Choosing moments to bound the energy of the dication of p-terphenyl in the Pariser–Parr–Pople model

The neutral parent is C₁₈H₁₄, with the SMILES c1ccc(-c2ccc(-c3ccccc3)cc2)cc1. Its 18 carbons, numbered in that order, have one π orbital each, and the 20 bonds are 1–2–…–14, 15–16, 17–18, 1–18, 4–17, 5–16, 8–15 and 9–14. The Hamiltonian is H = −Σ tᵢⱼhᵢⱼ + U Σ nᵢ↑nᵢ↓ + Σ Vᵢⱼ(nᵢ − 1)(nⱼ − 1), where hᵢⱼ = Σσ (c†ᵢσ cⱼσ + h.c.) hops along a bond. The hopping tᵢⱼ is 2.2 eV on 4–5 and 8–9, and 2.4 eV on the other bonds, with U = 11.26 eV. The geometry is idealized as flat, with bonds of 1.4 Å, regular rings and radial bonds from the rings; 3–4–5–6 and 7–8–9–14 are trans. The last sum has each pair of atoms once. At r Å apart, Vᵢⱼ is Ohno's form U/√(1 + (Ur/14.4)²) rounded to 0.01 eV, which at the shortest distances gives 7.59 eV at 1.40 Å, 5.25 eV at 2.425 Å and 4.68 eV at 2.80 Å.

E₀ is the lowest energy of this finite lattice model with 16 π electrons. Which of 11 families of constraints raise a lower bound on it most?

Bounds are rounded outwards (lower ones down, upper ones up), and in the table of candidates, shares between 1.5% and 2% are rounded down. Unless stated otherwise, gaps and percentages come from the printed numbers.

The Hückel levels are ±5.544, ±5.102, ±4.448, ±3.400, ±2.400 (four times) and ±1.489 eV, so 16 free electrons close a shell below a gap of 0.911 eV, at a total of −56.19 eV. With the interaction, the best determinant found, which breaks spin symmetry with |n↑ − n↓| up to 0.34, gives E₀ ≤ −40.222 eV, and a matrix-product state of bond dimension 200 gives E₀ ≤ −42.589 eV. Their difference, 2.367 eV, serves as the correlation energy.

A ground state makes the matrix ⟨A†B⟩ positive semidefinite for A, B in any list of operators, and has ⟨A†(Σnᵢ − 16)⟩ = 0, so the least ⟨H⟩ under these conditions is a lower bound. The first list has 1, cᵢσ, nᵢ, nᵢ↑nᵢ↓, cᵢ↑cᵢ↓, the spins Sᵢ and their adjoints. Averaging over spin rotations and the four permutations of the atoms that preserve H leaves 336 unknown moments, and the bound is −57.421 eV. No state has the optimal moments found. They make atom 3 empty, single and double with probabilities p₀ = 0.072, p₁ = 0.928 and p₂ = 0.000, for which Cauchy–Schwarz limits √(⟨h₂₃⟩² + ⟨h₃₄⟩²) to √(8p₁)(√p₀ + √p₂) = 0.73, yet they have √(1.461² + 0.988²) = 1.76.

At atom 4 the equations of motion are
  [c₄↑, H] = −2.4c₃↑ − 2.2c₅↑ − 2.4c₁₇↑ + 11.26n₄↓c₄↑ + φc₄↑,
  [n₄↓c₄↑, H] = 11.26n₄↓c₄↑ + φn₄↓c₄↑ − 2.4(n₄↓c₃↑ − S⁻₄c₃↓ + c†₃↓c₄↑c₄↓) − 2.2(n₄↓c₅↑ − S⁻₄c₅↓ + c†₅↓c₄↑c₄↓) − 2.4(n₄↓c₁₇↑ − S⁻₄c₁₇↓ + c†₁₇↓c₄↑c₄↓),
where φ = 7.59(n₃ − 1) + 7.59(n₅ − 1) + 7.59(n₁₇ − 1) + 5.25(n₂ − 1) + … is the potential of the other atoms.
They suggest some of these 11 candidates, each taken together with adjoints, spin-rotated images and i ↔ j:
- Hubbard operators: nᵢ↓cᵢ↑ on the 18 atoms
- hops: Σσ c†ᵢσ cⱼσ on the 20 bonds
- singlet pairs: cᵢ↑cⱼ↓ − cᵢ↓cⱼ↑ on the 20 bonds
- spin-dressed electrons: Sᶻᵢcⱼ↑ + S⁻ᵢcⱼ↓ on the 20 bonds
- charge-dressed electrons: nᵢcⱼ↑ on the 20 bonds
- pair-dressed holes: c†ⱼ↓cᵢ↑cᵢ↓ on the 20 bonds
- assisted hops: Σσ (nᵢ,−σ − ½)c†ᵢσ cⱼσ on the 20 bonds
- distant spin dressings: Sᶻᵢcₖ↑ + S⁻ᵢcₖ↓ on the 26 pairs i, k two bonds apart
- two-site density matrices: ρ ⪰ 0 on the 20 bonds
- three-site density matrices: ρ ⪰ 0 on the 26 connected triples
- stationarity conditions: ⟨[H, A†B]⟩ = 0, true of any eigenstate, for A and B of the form cᵢ↑ or nᵢ↓cᵢ↑

Each round tries every candidate left. The table gives the share of the remaining gap that it closes, and the best is kept. A row ends when its family is kept. We stop after five rounds. Figures for sets whose bounds aren't printed use unrounded values.

candidate | round 1 | round 2 | round 3 | round 4 | round 5
Hubbard operators | 32% | 16% | 16% | 4% | 10%
hops | 32% | 33%
singlet pairs | 12% | 2% | 1.6% | 1.7% | 4%
spin-dressed electrons | 0% | 19% | 35%
charge-dressed electrons | 24% | 12% | 9% | 13%
pair-dressed holes | 17% | 9% | 7% | 9% | 10%
assisted hops | 19% | 8% | 8% | 6% | 6%
distant spin dressings | 0% | 3% | 6% | 4% | 7%
two-site density matrices | 24% | 0% | 0% | 0% | 0%
three-site density matrices | 50%
stationarity conditions | 0% | 0% | <0.1% | 0% | <0.1%

round | added | moments | largest block | seconds for the kept set | E₀ ≥ | gap/correlation energy
1 | three-site density matrices | 840 | 12 | 1.5 | −49.952 | 311%
2 | hops | 1072 | 23 | 1.8 | −47.501 | 208%
3 | spin-dressed electrons | 1386 | 23 | 3.8 | −45.767 | 134%
4 | charge-dressed electrons | 2030 | 28 | 13 | −45.365 | 117%
5 | pair-dressed holes | 3004 | 39 | 33 | −45.080 | 105%

The spin-dressed electrons work together with the three-site density matrices: they raise the bound by under 0.001 eV in round 1, but by 1.421 eV in round 2. Once the three-site density matrices are in, the gain from two-site density matrices falls from 3.602 eV to under 0.001 eV. Leaving one family out of the final set multiplies its gap by 1.24 (three-site density matrices), 1.88 (hops), 1.68 (spin-dressed electrons), 1.16 (charge-dressed electrons) and 1.11 (pair-dressed holes).

Here are some uncertified moments of the optima found, beside the symmetry-averaged trial state's.

moment | round 1 | round 2 | round 5 | trial state
⟨n₁⟩ | 0.742 | 0.782 | 0.789 | 0.724
⟨n₂⟩ | 0.912 | 0.882 | 0.882 | 0.922
⟨n₃⟩ | 0.908 | 0.895 | 0.893 | 0.902
⟨n₄⟩ | 0.886 | 0.937 | 0.940 | 0.887
⟨n₅⟩ | 0.898 | 0.898 | 0.904 | 0.898
⟨n₆⟩ | 0.917 | 0.916 | 0.909 | 0.922
⟨n₁↑n₁↓⟩ | 0.082 | 0.107 | 0.103 | 0.082
⟨n₂↑n₂↓⟩ | 0.151 | 0.137 | 0.142 | 0.170
⟨n₃↑n₃↓⟩ | 0.128 | 0.117 | 0.138 | 0.155
⟨n₄↑n₄↓⟩ | 0.070 | 0.135 | 0.171 | 0.159
⟨n₅↑n₅↓⟩ | 0.078 | 0.123 | 0.156 | 0.170
⟨n₆↑n₆↓⟩ | 0.133 | 0.129 | 0.145 | 0.159
⟨h₁₂⟩ | 1.103 | 1.167 | 1.127 | 1.064
⟨h₂₃⟩ | 1.460 | 1.308 | 1.297 | 1.452
⟨h₃₄⟩ | 0.993 | 1.083 | 1.054 | 0.911
⟨h₄₅⟩ | 1.078 | 0.981 | 0.865 | 1.011
⟨h₅₆⟩ | 1.039 | 1.082 | 1.054 | 0.981
⟨h₆₇⟩ | 1.450 | 1.371 | 1.363 | 1.443
⟨S₁·S₂⟩ | −0.155 | −0.197 | −0.179 | −0.137
⟨S₂·S₃⟩ | −0.322 | −0.288 | −0.249 | −0.276
⟨S₃·S₄⟩ | −0.175 | −0.251 | −0.168 | −0.095
⟨S₄·S₅⟩ | −0.321 | −0.325 | −0.135 | −0.137
⟨S₅·S₆⟩ | −0.202 | −0.238 | −0.165 | −0.128
⟨S₆·S₇⟩ | −0.329 | −0.322 | −0.279 | −0.290

With the multipliers checked in interval arithmetic, the families kept give −45.080 ≤ E₀ ≤ −42.589 eV.